Boundary terms in a cluster bound for the two-orbital Kanamori model on the dimerized zigzag ladder at n = 2

Spin-½ electrons move on an infinite one-dimensional lattice with sites A and B in each cell. Each site i also has a second orbital, labelled i′. Each cell's bonds, with the far end's cell offset in brackets, are of three types:
  α (strong): A–B, with t = 1, t′ = 1
  β (weak): B–A(1), with t = 0.7, t′ = 0.7
  γ (second neighbours): A–A(1), B–B(1), with t = 0.25, t′ = 0.25
Each site has four bonds.

  H = Σ_bonds [−t T_ij − t′ T_i′j′] + Σ_sites [U d_i + U₂ d_i′ + U′ n_i n_i′ − J_H(2 S_i·S_i′ + (1/2) n_i n_i′ − P_ii′)],

with T_ij = Σ_σ (c†_iσ c_jσ + h.c.), n_i = n_i↑ + n_i↓, d_i = n_i↑ n_i↓, S_i the spin at i and P_ij = c†_i↑ c†_i↓ c_j↓ c_j↑ + h.c. Here U = 8, U₂ = 8, U′ = 4 and J_H = 2. There are n = 2 electrons per site, or 4 per cell, and e is the ground-state energy per site.

Take the cluster A0 B0 A1, with sites numbered 1 to 3 in that order. Sites are named by position, so B1 is site B of cell 1. Which equalities between the means of equivalent operators raise its lower bound on e most, starting from equal weights?

Bounds are rounded outwards (lower ones down, upper ones up). Gaps and percentages come from the printed numbers.

Averaging a ground state over the lattice's symmetries keeps its energy and gives equivalent terms equal means. All sites are equivalent. So if a cluster operator h has the same total coefficient, for each type of term, as one cell of H − μ Σ (n_i + n_i′), then 2e − 4μ = ⟨h⟩, which is at least the lowest level λ of h over all sectors of particle number and Sᶻ. Each bound has its own best μ, and a cluster's means refer to a mixture of the lowest states of h with the right density. The cluster has the bonds α 12, β 23, γ 13. Equal weights give
  h = −(T_12 + T_1′2′) − 0.7(T_23 + T_2′3′) − 0.5(T_13 + T_1′3′) + (16/3)(d_1 + d_1′ + d_2 + d_2′ + d_3 + d_3′) + 2(n_1 n_1′ + n_2 n_2′ + n_3 n_3′) − (8/3)(S_1·S_1′ + S_2·S_2′ + S_3·S_3′) + (4/3)(P_11′ + P_22′ + P_33′) − μ[(2/3)(n_1 + n_1′ + n_2 + n_2′ + n_3 + n_3′)],
and e ≥ 1.4184 at μ ≈ 3.80. The largest sector has 400 states. Some of the means that should agree are (uncertified)
  d_1 0.035, d_2 0.038, d_3 0.014;
  d_1′ 0.035, d_2′ 0.038, d_3′ 0.014;
  n_1 n_1′ 0.993, n_2 n_2′ 0.978, n_3 n_3′ 1.016;
  S_1·S_1′ 0.211, S_2·S_2′ 0.204, S_3·S_3′ 0.239;
  n_1 0.999, n_2 0.992, n_3 1.008;
  n_1′ 0.999, n_2′ 0.992, n_3′ 1.008.

Upper bounds come from trial states. Uncorrelated sites, filled at random so as to minimize just the on-site terms, have energy 2. A Hartree–Fock state (local spins up to 0.49 per orbital, hardly any net spin) gives e ≤ 1.7040. Matrix-product states of bond dimension 16, 40 and 100 give e ≤ 1.6372, 1.6273 and 1.6264. A gap is the distance from a lower bound to 1.6264, relative to the energy 2 − 1.6264 = 0.3736 gained over the uncorrelated sites.

If operators F and G are equivalent in the lattice, a multiple of F − G may be added to h, and the best one forces ⟨F⟩ = ⟨G⟩. We write X_ij = Σ_σ (c†_iσ c_jσ + h.c.) n_i,−σ and S_ij = ½ c†_i σ c_j + h.c. (σ being the Pauli matrices). For the five types of operator whose means disagree most, among simple ones on up to three orbitals, imposing just the most violated relation gives
  X_3′2′ − X_2′3′, with mean 0.052: e ≥ 1.4199;
  X_32 − X_23, with mean 0.052: e ≥ 1.4199;
  n_3 n_3′ − n_2 n_2′, with mean 0.038: e ≥ 1.4234;
  S_3·S_3′ − S_2·S_2′, with mean 0.035: e ≥ 1.4593;
  n_2 S_3·S_3′ − n_3 S_2·S_2′, with mean 0.035: e ≥ 1.4556.
Each step below makes such trials and keeps the best, reoptimizing all coefficients. An arrow is a translation, and ~ another symmetry.
step | F | G | their sites | ⟨F⟩, ⟨G⟩ before | both after | lower bound | its rise as a share of the starting gap
1 | S_3·S_3′ | S_2·S_2′ | A1 ~ B0 | 0.239, 0.204 | 0.212 | 1.4593 | 20%
2 | n_3 d_2 | n_2 d_3 | A1 B0 ~ B0 A1 | 0.027, 0.003 | 0.015 | 1.4785 | 9.2%
3 | n_3 n_3′ | n_2 n_2′ | A1 ~ B0 | 1.019, 0.971 | 0.994 | 1.4842 | 2.7%
4 | n_2′ n_3 | n_2 n_3′ | B0 A1 ~ B0 A1 | 1.019, 0.986 | 1.001 | 1.4875 | 1.6%
5 | X_23 | X_32 | B0 A1 ~ A1 B0 | 0.228, 0.180 | 0.191 | 1.4895 | 1.0%
6 | n_2 d_2′ | n_3 d_3′ | B0 ~ A1 | 0.031, 0.014 | 0.021 | 1.5038 | 6.9%
7 | P_11′ | P_33′ | A0 → A1 | −0.001, −0.027 | −0.001 | 1.5176 | 6.6%
8 | X_3′2′ | X_2′3′ | A1 B0 ~ B0 A1 | 0.239, 0.158 | 0.177 | 1.5230 | 2.6%
9 | X_1′2′ | X_2′1′ | A0 B0 ~ B0 A0 | 0.329, 0.272 | 0.293 | 1.5245 | 0.7%
10 | n_3 S_2·S_3′ | n_2 S_2′·S_3 | A1 B0 ~ B0 A1 | −0.118, −0.185 | −0.151 | 1.5247 | 0.1%
11 | X_21 | X_12 | B0 A0 ~ A0 B0 | 0.299, 0.277 | 0.286 | 1.5251 | 0.2%
12 | n_3′ | n_1′ | A1 → A0 | 1.003, 0.989 | 0.999 | 1.5294 | 2.1%
13 | S_3·S_22′ | S_2·S_33′ | A1 B0 ~ B0 A1 | −0.001, −0.043 | −0.00002 | 1.5294 | 0%
14 | n_3′ S_2′·S_3 | n_2′ S_2·S_3′ | A1 B0 ~ B0 A1 | −0.201, −0.204 | −0.203 | 1.5298 | 0.2%
15 | n_2′ d_2 | n_3′ d_3 | B0 ~ A1 | 0.023, 0.020 | 0.021 | 1.5314 | 0.8%

At step 2 the largest mismatch, 0.049 between X_32 and X_23, would have gained 0.0013, against 0.0192 for the one kept. Steps 2, 4, 5, 6, 8, 9, 10, 11, 13, 14 and 15 bring in operators that h did not contain. Rounded to three decimals, which removes step 13, the final certificate, at μ = 6.714, adds to h
  2.66(S_3·S_3′ − S_2·S_2′) + 1.182(n_3 d_2 − n_2 d_3) + 2.051(n_3 n_3′ − n_2 n_2′) + 0.21(n_2′ n_3 − n_2 n_3′) + 0.188(X_23 − X_32) + 3.799(n_2 d_2′ − n_3 d_3′) + 0.716(P_11′ − P_33′) − 0.01(X_3′2′ − X_2′3′) + 0.053(X_1′2′ − X_2′1′) + 0.697(n_3 S_2·S_3′ − n_2 S_2′·S_3) + 0.005(X_21 − X_12) + 0.182(n_3′ − n_1′) + 0.698(n_3′ S_2′·S_3 − n_2′ S_2·S_3′) + 2.694(n_2′ d_2 − n_3′ d_3).
With 0, 1, 2, … electrons the lowest levels are about 0.00, −5.99, −12.13, −16.86, −20.95, −23.778, −23.793, −23.04, −23.762, −20.33, −15.85, −9.35, 2.29. The proved minimum gives e ≥ [−23.7933 + 6.714 × 4]/2 ≥ 1.5313. A separate certificate, not shown, has less rounded coefficients, and its own minimum over all particle numbers gives 1.5314.

Optimizing the weights of H's terms imposes 14 relations and gives 1.5322. Whole families (on any orbitals, primed or not), with Y_ij = Σ_σ (c†_iσ c_jσ + h.c.)(n_i,−σ − n_j,−σ)² and R_kij = c†_k↑ c†_k↓ (c_i↓ c_j↑ + c_j↓ c_i↑) + h.c., add to that:
family | more relations | lower bound | share of that gap closed
+ d_k S_i·S_j | 12 | 1.5327 | 0.5%
+ n_k S_i·S_j | 12 | 1.5326 | 0.4%
+ n_k T_ij | 12 | 1.5323 | 0.1%
+ the families on up to two orbitals together | 42 | 1.5323 | 0.1%
+ the families on up to three orbitals together | 118 | 1.5337 | 1.6%
The single families' largest mismatches at the optimized weights are d_2 S_2′·S_3′ −0.0035 against d_3 S_2′·S_3′ −0.0045; n_3 S_2·S_3′ −0.226 against n_2 S_2′·S_3 −0.227; n_3 T_2′3′ 0.411 against n_2 T_2′3′ 0.409.
The families n_i d_j, S_k·S_ij, n_k n_i n_j, d_i d_j, d_k T_ij, T_ij, n_i n_j, S_i·S_j, P_ij, X_ij, Y_ij and R_kij, with 82 relations in all, gain next to nothing alone and have no row. The last row took 60 s from a warm start, and the 15 chosen relations reach 98% of its gain over their starting point.

The gap 0.0927 of the best bound splits among the terms of H by the difference of their uncertified means:
term | coefficient per site | mean in the bound | in the best trial state | part of the gap
d_i | 8 | 0.02184 | 0.01887 | −0.0238
d_i′ | 8 | 0.02184 | 0.01887 | −0.0238
n_i n_i′ | 3 | 0.99915 | 0.99835 | −0.0024
S_i·S_i′ | −4 | 0.22782 | 0.23015 | −0.0093
P_ii′ | 2 | −0.00034 | −0.00114 | −0.0016
T_ij on α bonds | −0.5 | 0.41559 | 0.58714 | −0.0858
T_i′j′ on α bonds | −0.5 | 0.41558 | 0.58715 | −0.0858
T_ij on β bonds | −0.35 | 0.40791 | 0.21322 | 0.0681
T_i′j′ on β bonds | −0.35 | 0.40791 | 0.21322 | 0.0681
T_ij on γ bonds | −0.25 | 0.40034 | 0.02283 | 0.0944
T_i′j′ on γ bonds | −0.25 | 0.40033 | 0.02283 | 0.0944
These approximate parts add up to 0.0925.

Result: 1.5337 ≤ e ≤ 1.6264, a gap of 25%. The lower bound comes from adding the families on up to three orbitals together, by a separate certificate that is not shown. The best mean-field energy found, 1.7040, is too high by 0.0776 to 0.1703.